Ground-state bootstrap of a Kerr oscillator with two- and four-photon driving

A bosonic mode a has, with no cut-off on the number of quanta,
  H = 0.25a†³a³ − 0.5a†²a² − a†a − 2(a†² + a²) + 0.1(a†⁴ + a⁴).
Bound its lowest eigenvalue E₀ on both sides.

Bounds, including derived ones, are rounded outwards (lower ones down, upper ones up). Widths and growth factors come from the printed numbers, and keep two significant digits.

Means are taken in a ground state, averaged over a → −a and complex conjugation, so they are real. The equation of motion is
  [a, H] = 0.75a†²a³ + 0.4a†³ − a†a² − 4a† − a
For y(m, n) = ⟨a†ᵐaⁿ⟩, stationarity is the recursion
  0.75(m − n) y(m + 2, n + 2) − 0.4n y(m + 3, n − 1) + 0.25(m − n)(3m + 3n − 7) y(m + 1, n + 1) + 0.4m y(m − 1, n + 3) − 0.6n(n − 1) y(m + 2, n − 2) + 4n y(m + 1, n − 1) + 0.25(m − n)(m² + mn + n² − 5m − 5n) y(m, n) − 4m y(m − 1, n + 1) + 0.6m(m − 1) y(m − 2, n + 2) − 0.4n(n − 2)(n − 1) y(m + 1, n − 3) + 2n(n − 1) y(m, n − 2) − 2m(m − 1) y(m − 2, n) + 0.4m(m − 2)(m − 1) y(m − 3, n + 1) − 0.1n(n − 3)(n − 2)(n − 1) y(m, n − 4) + 0.1m(m − 3)(m − 2)(m − 1) y(m − 4, n) = 0
Some of its first cases, as ⟨[O, H]⟩ = 0, are
  O = a²: 1.5⟨a†²a⁴⟩ + 0.3⟨a†a³⟩ − 1.8⟨a²⟩ − 8⟨a†a⟩ − 4 = 0
  O = a†a³: 1.5⟨a†³a⁵⟩ − 0.4⟨a⁶⟩ + 3.7⟨a†²a⁴⟩ + 4⟨a⁴⟩ + 0.1⟨a†a³⟩ − 12⟨a†²a²⟩ + 2.4⟨a²⟩ − 12⟨a†a⟩ = 0
  O = a⁴: 3⟨a†²a⁶⟩ + 5⟨a†a⁵⟩ + 1.6⟨a†³a³⟩ − 4⟨a⁴⟩ − 16⟨a†a³⟩ + 7.2⟨a†²a²⟩ − 24⟨a²⟩ + 9.6⟨a†a⟩ + 2.4 = 0
  O = a†a⁵: 3⟨a†³a⁷⟩ − 0.4⟨a⁸⟩ + 11⟨a†²a⁶⟩ + 2⟨a†⁴a⁴⟩ + 4⟨a⁶⟩ + ⟨a†a⁵⟩ − 20⟨a†²a⁴⟩ + 12⟨a†³a³⟩ − 40⟨a†a³⟩ + 24⟨a†²a²⟩ + 12⟨a†a⟩ = 0
No operator lowers the ground energy, so ⟨O†[H, O]⟩ ≥ 0:
  O = a: −0.75⟨a†³a³⟩ − 0.4⟨a⁴⟩ + ⟨a†²a²⟩ + 4⟨a²⟩ + ⟨a†a⟩ ≥ 0
  O = a†: 0.75⟨a†³a³⟩ + 0.4⟨a⁴⟩ + 1.25⟨a†²a²⟩ − 4⟨a²⟩ − 3⟨a†a⟩ − 1 ≥ 0
  O = a†a: −1.6⟨a⁴⟩ + 8⟨a²⟩ ≥ 0
  O = a²: −1.5⟨a†⁴a⁴⟩ − 0.8⟨a†a⁵⟩ + 0.5⟨a†³a³⟩ − 1.2⟨a⁴⟩ + 8⟨a†a³⟩ + 3⟨a†²a²⟩ + 4⟨a²⟩ ≥ 0
  O = a†²: 1.5⟨a†⁴a⁴⟩ + 0.8⟨a†a⁵⟩ + 11.5⟨a†³a³⟩ + 2.8⟨a⁴⟩ − 8⟨a†a³⟩ + 12⟨a†²a²⟩ − 20⟨a²⟩ − 15⟨a†a⟩ − 6 ≥ 0

For a short certificate, H equals −14 + Σ v†Gv, where the positive pivots of G's Gaussian elimination show that it is a sum of squares:
  v = (a², a†a, 1), G = [0.12036, 0.20544, −1.1756; 0.20544, 0.3586, −2.03851; −1.1756, −2.03851, 11.728], pivots ≈ 0.12, 0.0079, 0.12
    v†Gv = 0.20544(a†³a + a†a³) + 0.47896a†²a² − 1.1756(a†² + a²) − 3.71842a†a + 11.728
  v = (a³, a†a², a†²a, a, a†), G = [0.05799, 0.00532, 0, −0.2361, 0.1; 0.00532, 0.1138, −0.00532, −0.3103, −0.0836; 0, −0.00532, 0.07821, 0.1249, −0.3925; −0.2361, −0.3103, 0.1249, 1.86, −0.7408; 0.1, −0.0836, −0.3925, −0.7408, 2.272], pivots ≈ 0.058, 0.11, 0.078, 0.0045, 0.0012
    v†Gv = 0.25a†³a³ + 0.1(a†⁴ + a⁴) − 0.20544(a†³a + a†a³) − 0.97896a†²a² − 0.8244(a†² + a²) + 2.71842a†a + 2.272
So E₀ ≥ −14.

By themselves, squares O†O with O above degree 3 add nothing, since their leading terms can't cancel. They count in the rows that impose both ⟨O†O⟩ ≥ 0 and ⟨O†[H, O]⟩ ≥ 0. The table has the least and greatest ⟨H⟩ that the constraints allow, for all O up to a degree, from exactly checked semidefinite duals. The width between them is relative to 2.29, the best upper bound's gain over the best coherent state, whose energy is about −10.950.

constraints | free moments | lower | upper | width | seconds
squares only | 9 | −13.45 | none | — | 0.02
both, degree 3 | 12 | −13.45 | −7.30 | 2.7 | 0.06
both, degree 4 | 15 | −13.294 | −12.37 | 0.40 | 0.09
both, degree 5 | 18 | −13.241944 | −13.220 | 0.0096 | 0.2
both, degree 6 | 21 | −13.24188195 | −13.230 | 0.0052 | 0.3
both, degree 7 | 24 | −13.24188194 | −13.2394 | 0.0011 | 0.5
both, degree 8 | 27 | −13.24188194 | −13.24188193 | 4.4×10⁻⁹ | 0.5

A trial state with 70 oscillator states gives E₀ ≤ −13.24188193. With constraints left out at degree 5, each bound's distance from the opposite end of the best interval, [−13.24188194, −13.24188193], grows by the factor in brackets:

restriction | lower | upper
O above degree 3 only annihilates | −13.328 (×1400) | −10.22 (×140)
O above degree 3 has at most one creation operator | −13.303 (×980) | −11.44 (×82)
⟨O†[H, O]⟩ ≥ 0 only to degree 4, stationarity kept | −13.2440 (×34) | −13.04 (×9.2)
⟨O†O⟩ only to degree 4 | −13.277 (×570) | −13.151 (×4.2)

With ⟨H⟩ at most the trial state's energy, the constraints bound other means, beside uncertified values.

mean of | certified at degree 5 | an optimum with squares only
a†a | [3.79694, 3.79743] | 3.82
a†²a² | [12.1896, 12.1936] | 12.34
a†² + a² | [6.14936, 6.14997] | 6.11

The best coherent state, rounded to a = 1.7, gives E₀ ≤ −10.921. On the Fock states |0⟩, |2⟩, |4⟩, |6⟩, |8⟩,
  H = [0, −2√2, 0.2√6, 0, 0; −2√2, −3, −4√3, 0.6√10, 0; 0.2√6, −4√3, −4, −2√30, 0.4√105; 0, 0.6√10, −2√30, 9, −4√14; 0, 0, 0.4√105, −4√14, 48],
and the vector (0.09, 0.62, 1, 0.47, 0.05) gives E₀ ≤ −13.211. The ratio ⟨a†²a²⟩/⟨a†a⟩² is in [0.8452, 0.8458], so the number distribution is narrower than Poisson's.